The mixture A₅B₃C₂ in a one-dimensional trap, with contact forces

Five bosons A of mass 2, three bosons B of mass 3 and two bosons C of mass 6 move in ℝ, each with p²/2m + ½mx² (ħ = ω = 1). A pair at distance r has V = −0.1δ(r) for AA, V = −0.3δ(r) for AB, V = −0.4δ(r) for AC, V = 0 for BB, V = −0.3δ(r) for BC and V = −0.2δ(r) for CC. E is the ground-state energy.

Bounds, including those on the pairs' levels, are rounded outwards (lower ones down, upper ones up). The gap and percentages come from the printed numbers.

The total mass is 10 + 9 + 12 = 31. Post's identity makes H − 1/2 a sum of pair terms ½wp² + ½kr² + V, with k = mm′/31 and w = (m + m′)²/(31mm′). For gδ(r) the lowest level is η√(wk), where 2Γ(¾ − η/2)/Γ(¼ − η/2) = −γ and γ = g/(w³k)^¼.
pair | number | k | w | √(wk) | γ | η | level ≥
AA | 10 | 4/31 | 4/31 | 0.1290 | −0.7750 | −0.0966 | −0.0125
AB | 15 | 6/31 | 25/186 | 0.1613 | −2.03753 | −2.0200 | −0.3259
AC | 10 | 12/31 | 16/93 | 0.2581 | −1.89835 | −1.7388 | −0.4488
BB | 3 | 9/31 | 4/31 | 0.1935 | 0 | 0.5000 | 0.0967
BC | 6 | 18/31 | 9/62 | 0.2903 | −1.46135 | −0.9718 | −0.2822
CC | 1 | 36/31 | 4/31 | 0.3871 | −0.8949 | −0.2229 | −0.0863
So E ≥ 0.5 − 10 × 0.0125 − 15 × 0.3259 − 10 × 0.4488 + 3 × 0.0967 − 6 × 0.2822 − 0.0863 = −10.4909.

The internal kinetic energy of A₅, B₃ and C₂ can be reshared, since any normalized mix of pᵢ − P/N, pⱼ − P′/N′ and two species' relative momentum is conjugate to r, with P and P′ their total momenta. A share s from N bosons of total mass M gives like pairs w = 4s/M, and n unlike pairs √w = Σ√(s(N − 1)²/Mn) + √((M + M′)²/31MM′n). A gives 0.167 (was 10/31) to AA, 0.36 (was 9/31) to AB and 0.473 (was 12/31) to AC; B gives 0.569 (was 10/31) to AB, 0.014 (was 9/31) to BB and 0.417 (was 12/31) to BC; C gives 0.486 (was 10/31) to AC, 0.27 (was 9/31) to BC and 0.244 (was 12/31) to CC (0.13 s to optimize).
pair | w, rounded down | √(wk) | γ | η | level ≥
AA | 0.167 × 2/5 ≥ 0.066800 | 0.09284 | −1.2698 | −0.6890 | −0.0640
AB | [√(0.36 × 8/75) + √(0.569 × 4/135) + √(361/41850)]² ≥ 0.17529 | 0.1842 | −1.6696 | −1.3157 | −0.2424
AC | [√(0.473 × 4/25) + √(0.486 × 1/120) + √(121/9300)]² ≥ 0.20503 | 0.2817 | −1.66434 | −1.3066 | −0.3681
BB | 0.014 × 4/9 ≥ 0.0062222 | 0.04250 | 0 | 0.5000 | 0.0212
BC | [√(0.417 × 2/27) + √(0.27 × 1/72) + √(49/2232)]² ≥ 0.14834 | 0.2935 | −1.4378 | −0.9353 | −0.2746
CC | 0.244 × 1/3 ≥ 0.081333 | 0.3073 | −1.265 | −0.6823 | −0.2097
Now E ≥ 0.5 − 10 × 0.0640 − 15 × 0.2424 − 10 × 0.3681 + 3 × 0.0212 − 6 × 0.2746 − 0.2097 = −9.2507.

From above take exp(−½Σar²), with a = 0.37 for AA, 0.78 for AB, 1.5 for AC, 0.54 for BB, 1.9 for BC and 3.2 for CC. A pair has ⟨r²⟩ = (1/2)R and ⟨δ⟩ = 1/√(πR), where R is its resistance in a network of conductances a. Modes within A have stiffness 5 × 0.37 + 3 × 0.78 + 2 × 1.5 = 7.19, within B have stiffness 5 × 0.78 + 3 × 0.54 + 2 × 1.9 = 9.32 and within C have stiffness 5 × 1.5 + 3 × 1.9 + 2 × 3.2 = 19.6. Energies are rounded up.
pair | R | (1/4)a(1/m + 1/m′) | (1/4)kR | ⟨V⟩ | all such pairs
AA | 2/7.19 ≈ 0.2782 | 0.0925 | 0.0090 | −0.1069 | −0.0540
AB | (4/5)/7.19 + (2/3)/9.32 + 1/18.18 ≈ 0.2378 | 0.1625 | 0.0116 | −0.3470 | −2.5935
AC | (4/5)/7.19 + (1/2)/19.6 + 1/20.77 ≈ 0.1849 | 0.2500 | 0.0179 | −0.5248 | −2.5690
BB | 2/9.32 ≈ 0.2146 | 0.0900 | 0.0156 | 0 | 0.3168
BC | (2/3)/9.32 + (1/2)/19.6 + 1/17.97 ≈ 0.1527 | 0.2375 | 0.0222 | −0.4331 | −1.0404
CC | 2/19.6 ≈ 0.10204 | 0.2667 | 0.0297 | −0.3532 | −0.0568
With the centre of mass, E ≤ −5.4969.

So −9.2507 ≤ E ≤ −5.4969. The gap 3.7538 is 26% of the trial state's Σ|⟨V⟩| = 14.5, and resharing closed 25% of Post's. Gaussians of the unrounded widths overshoot the reshared levels by totals of 0.2614 for AA, 1.3691 for AB, 1.3840 for AC, 0.0049 for BB, 0.6396 for BC and 0.0855 for CC, leaving 0.0093 for the trial state's extra kinetic energy and rounding.

Changing only AB gives:
V for AB | A's share to AB | Post | reshared | upper
0.3δ(r) | 0.079 | −2.969 | −1.693 | 2.338
−0.15δ(r) | 0.197 | −6.486 | −5.603 | −3.076
−0.6δ(r) | 0.583 | −25.655 | −18.835 | −11.580